Lattice gas on a chain with the infinite-range repulsion 243(1/3)ʳ, altered at short range

Each site of an infinite chain holds at most one classical particle, and every pair at distance r costs V(r) = 243(1/3)ʳ, except that V(3) = 3 and V(4) = 9. Bound the least energy per site, E₀, over all configurations of density θ = 1/5, 1/3, 5/7 or 3/4.

Bounds, including those on the terms of a sum, are rounded outwards (lower ones down, upper ones up). Gaps come from the printed bounds.

Number the particles along the chain. The distance from one to its k-th successor is an integer with mean k/θ. If a potential U is convex, Jensen's inequality says that it costs least when that distance takes only the two nearest integers. Summing over k gives Hubbard's lower bound.

Here V = 81, 27, 3, 9, 1, 1/3, … is not convex, as its second difference is −14 at r = 4. The greatest convex U below V differs from it in U(4) = 2.

Another bound treats distances below R exactly, by a linear program over the frequencies of R-site windows. The positive tail can be dropped, or kept as a convex potential by extending it linearly inwards. For R = 5 the extension is 11/3, 3, 7/3 and 5/3 at r = 1, 2, 3 and 4, which leaves 232/3, 24, 2/3 and 22/3 for the windows. Hubbard's bound on the convex part is then added to theirs.

At θ = 1/5, k = 1 costs at least U(5) = 1 per particle. Each further step in k adds 5 to the distances, and all those terms add at least 0.00413. The sum, times θ, gives E₀ ≥ 0.20082. Particles at ⌊k/θ⌋ repeat 10000 and have just these distances, at all of which U = V, so they are a ground state, and the same series, rounded up, gives E₀ ≤ 0.20083.

At θ = 1/3, k = 1 costs at least U(3) = 3 per particle. Each further step in k adds 3 to the distances, and all those terms add at least 0.3461. The sum, times θ, gives E₀ ≥ 1.1153. Particles at ⌊k/θ⌋ repeat 100 and have just these distances, at all of which U = V, so they are a ground state, and the same series, rounded up, gives E₀ ≤ 1.1154.

At θ = 5/7, k = 1 to 5 cost at least (3U(1) + 2U(2))/5 = 59.4, (U(2) + 4U(3))/5 = 7.8, (4U(4) + U(5))/5 = 1.8, (2U(5) + 3U(6))/5 = 0.6 and U(7) ≥ 0.1111 per particle. Each further 5 in k adds 7 to the distances, and all those terms add at least 0.0344. The sum, times θ, gives E₀ ≥ 49.818. The most even pattern, 1110110 repeated, has E ≤ 53.819. Repeating 11110110110110 does better, with E ≤ 52.840. So Hubbard's bound leaves a gap of 5.7% of that energy. The table gives the lower bounds from windows, with their gaps.

R | tail dropped | tail kept
5 | 52.071 (1.5%) | 52.818 (0.042%)
6 | 52.571 (0.51%) | 52.818 (0.042%)
8 | 52.809 (0.059%) | 52.839 (0.0019%)
10 | 52.836 (0.0076%) | 52.839 (0.0019%)

So 52.839 ≤ E₀ ≤ 52.840, which meet to within rounding.

At θ = 3/4, k = 1 to 3 cost at least (2U(1) + U(2))/3 = 63, (U(2) + 2U(3))/3 = 11 and U(4) = 2 per particle. Each further 3 in k adds 4 to the distances, and all those terms add at least 1.012. The sum, times θ, gives E₀ ≥ 57.759. The most even pattern, 1110 repeated, has E ≤ 63.010. Repeating 11110110 does better, with E ≤ 61.260. So Hubbard's bound leaves a gap of 5.7%.

R | tail dropped | tail kept
5 | 60.375 (1.4%) | 61.259 (0.0016%)
6 | 61.000 (0.42%) | 61.259 (0.0016%)
8 | 61.222 (0.062%) | 61.259 (0.0016%)
10 | 61.256 (0.0065%) | 61.259 (0.0016%)

So 61.259 ≤ E₀ ≤ 61.260, which meet to within rounding.

The linear programs took 0.4 s.